Two atoms in a one-dimensional trap with a point barrier

Atoms A and B of masses 6 and 1 move on a continuous line, each in a harmonic trap with ħ = ω = 1, at whose centre sits a fixed point barrier C. Pairs repel by gδ(x − x′), with g(AB) = 10, g(AC) = 3 and g(BC) = 0.5. E is the lowest level of odd parity.

Bounds are rounded outwards (lower ones down, upper ones up). Gaps come from the printed numbers.

In mass-scaled coordinates this is a plane oscillator, where a pair of reduced mass μ makes a δ line of strength γ = g√μ: 10√(6/7) = 9.2582 for AB, 3√6 = 7.3485 for AC and 0.5√1 = 0.50000 for BC. Each ordering fills a wedge of angle φ, with cos²φ = (6/7) × 6/6² = 1/7 (67.792°) for BAC, cos²φ = (6/7) × 1/1² = 6/7 (22.208°) for ABC and φ = 90° for ACB. Free levels are 2, 2, 4, 4, 4, 4, 6, 6, …, and hard cores on all three pairs give 1 + 180°/90.000° in ACB, so 2 ≤ E ≤ 3.

In the free states with (1, 0) and (0, 1) quanta along and across AB, √π V = 9.2582 × [[1, 0], [0, 0]] + 7.3485 × [[1/7, 0.3499], [0.3499, 6/7]] + 0.50000 × [[6/7, −0.3499], [−0.3499, 1/7]] ≈ [[10.737, 2.396], [2.396, 6.370]], with eigenvalues 5.312 and 11.795, so first order estimates 2 + 5.312/√π = 4.997, beyond even the hard-core value.

Weinstein weakens each line by letting it act on only n Hermite modes. With G their free resolvent, each negative eigenvalue of 1/γ + G(ε) is a level lifted above ε. Take ε = 2.6 and the mode x exp(−x²/2), which leaves 1.1 for the motion across. On one line G = Γ(−0.3)/2Γ(0.2) = −0.4712. Between lines whose directions differ by θ, √π G = Σⱼ C(2j, j) 4⁻ʲ cos²ʲ⁻¹θ (cos²θ − 2j sin²θ)/(2j + 2 − ε):
AB and AC, θ = 67.792°: √(1/7) × [−1/0.6 − (11/14)/1.4 − (69/392)/3.4 − (25/784)/5.4 − 0.00535/7.4 + …], so the whole series gives G = −0.4876
AB and BC, θ = 22.208°: √(6/7) × [−1/0.6 + (2/7)/1.4 + (9/98)/3.4 − (135/2744)/7.4 + …], so G = −0.7866
AC and BC, θ = 180° − 90.000°: G = 0 at a right angle.
On AB, AC and BC, 1/γ + G = [[0.1080 − 0.4712, −0.4876, −0.7866], [−0.4876, 0.1361 − 0.4712, 0], [−0.7866, 0, 2.0000 − 0.4712]], with eigenvalues −0.979, −0.017 and 1.83. Of two free levels under 2.6, none can stay, so E ≥ 2.6. At 2.65, [[−0.282, −0.465, −0.716], [−0.465, −0.254, 0], [−0.716, 0, 1.610]] lifts one of two, too few.

Rayleigh–Ritz with polynomials in each wedge's polar coordinates gives upper bounds. Gaps are relative to the shift from 2, about 0.618.
n | trial functions | lower | upper | gap | time
1 | 6 | 2.60 | 2.78 | 29% | 0.13 s
2 | 18 | 2.6158 | 2.6229 | 1.1% | 0.17 s
4 | 60 | 2.61721 | 2.61769 | 0.078% | 0.23 s
8 | 126 | 2.61752 | 2.61763 | 0.018% | 0.44 s
16 | 270 | 2.617595 | 2.617618 | 0.0037% | 1.1 s
32 | 432 | 2.6176125 | 2.6176176 | 0.00083% | 3.6 s
So 2.6176125 ≤ E ≤ 2.6176176. Eight modes give 2.233 without AB (whose trial ⟨V⟩ is 0.020), 2.029 without AC (whose trial ⟨V⟩ is 0.055) and 2.511 without BC (whose trial ⟨V⟩ is 0.081).

The same methods enclose the other low levels of this symmetry.
level | free | bounds (lower at n = 8) | all cores hard
second | 2 | [3.451137, 3.451209] | 1 + 180°/67.792° ≈ 3.655 in BAC
third | 4 | [4.322360, 4.322371] | 3 + 180°/90.000° ≈ 5.000 in ACB
fourth | 4 | [4.58637, 4.58667] | 1 + 360°/90.000° ≈ 5.000 in ACB
fifth | 4 | [5.40824, 5.40856] | 3 + 180°/67.792° ≈ 5.655 in BAC
sixth | 4 | [5.760006, 5.760008] | 1 + 360°/67.792° ≈ 6.310 in BAC

Scaling all couplings:
g(AB), g(AC), g(BC) | lower at n = 16 | upper
1, 0.3, 0.05 | 2.2165799 | 2.2165804
5, 1.5, 0.25 | 2.503798 | 2.503809
20, 6, 1 | 2.720227 | 2.720262
100, 30, 5 | 2.903383 | 2.903413